A two-electron quantum dot, between two solvable couplings

Two electrons in ℝ² have H = ½(p₁² + p₂² + r₁² + r₂²) + V in oscillator units, with V = 1/r at distance r. In effective atomic units that is ω = 1. E is the lowest level with relative angular momentum 2 (a singlet) and an unexcited centre of mass.

Bounds are rounded outwards (lower ones down, upper ones up), and λ's fraction of the way between the solvable couplings is rounded down. Relative errors come from the printed numbers.

Write the state as f(r) times the free r² exp(−r²/4). On f, H = 4 + K + V, and means ⟨…⟩ have the weight r⁵ exp(−r²/2). Here Krᵏ = k rᵏ − k(k + 4) rᵏ⁻². With V = λ/r and ε = E − 4, f = Σcₖrᵏ needs k(k + 4)cₖ = λcₖ₋₁ + (k − 2 − ε)cₖ₋₂, with c₀ = 1.

At λ = 0, f = 1 has ε = 0.

To end at degree 1 the series needs ε = 1, and then c₁ = (1/5)λ and c₂ = −1/12 + (1/60)λ². The largest zero of c₂, λ² = 5, λ ≈ 2.23607, gives the nodeless ground state f ≈ 1 + 0.4472r.

ε(λ) is concave, being a minimum of linear functions, and λ = 1 lies at least 0.44721 of the way from 0 to 2.23607, so ε ≥ 0.44721 ≥ 0.447. The two exact states, used as trial states, give the tangents 1 × 0.46999 ≤ 0.470 and 1 − 1.23607 × 0.42642 ≤ 0.473, whose slopes are their means of 1/r. The chord can be rescaled. Give the first problem 0.57 of the relative kinetic energy and 0.497 of the trap, and the second the rest. They use 2.23607(0.43³ × 0.503)^¼ ≈ 1.0000 of λ, so ε ≥ 3√(0.57 × 0.497) + 4√(0.43 × 0.503) − 3 ≥ 0.4570.

At λ = 1 itself, take ε = 0.2, the best from a scan, and stop at degree 1, working with exact coefficients and rounding only for display:
f ≈ 1 + 0.2r
(K + V − 0.2)f ≈ 0.1600r.
Both are positive, so Barta gives ε ≥ 0.2.

⟨Krᵏ⟩ = 0 and ⟨r⟩ = μ = (15/8)√(π/2) ≈ 2.349964 give ⟨r²⟩ = 6. So Barta's unrounded f has ⟨f²⟩ ≈ 2.1800, mean 0.2 + 0.260550 and variance 0.002573. The second level is 2 at λ = 0, and it rises with λ, so Temple subtracts 0.002573/(2 − 0.460550).

Against the estimate ε ≈ 0.45929138 from 14 powers:
method | ε | relative error
chord | ≥ 0.447 | 2.7%
rescaled chord | ≥ 0.4570 | 0.50%
series of degree 1 | ≥ 0.2 | 56%
Temple | ≥ 0.45887 | 0.092%
better tangent | ≤ 0.470 | 2.3%
mean of Barta's f | ≤ 0.4606 | 0.28%
Hence 4.45887 ≤ E ≤ 4.4606.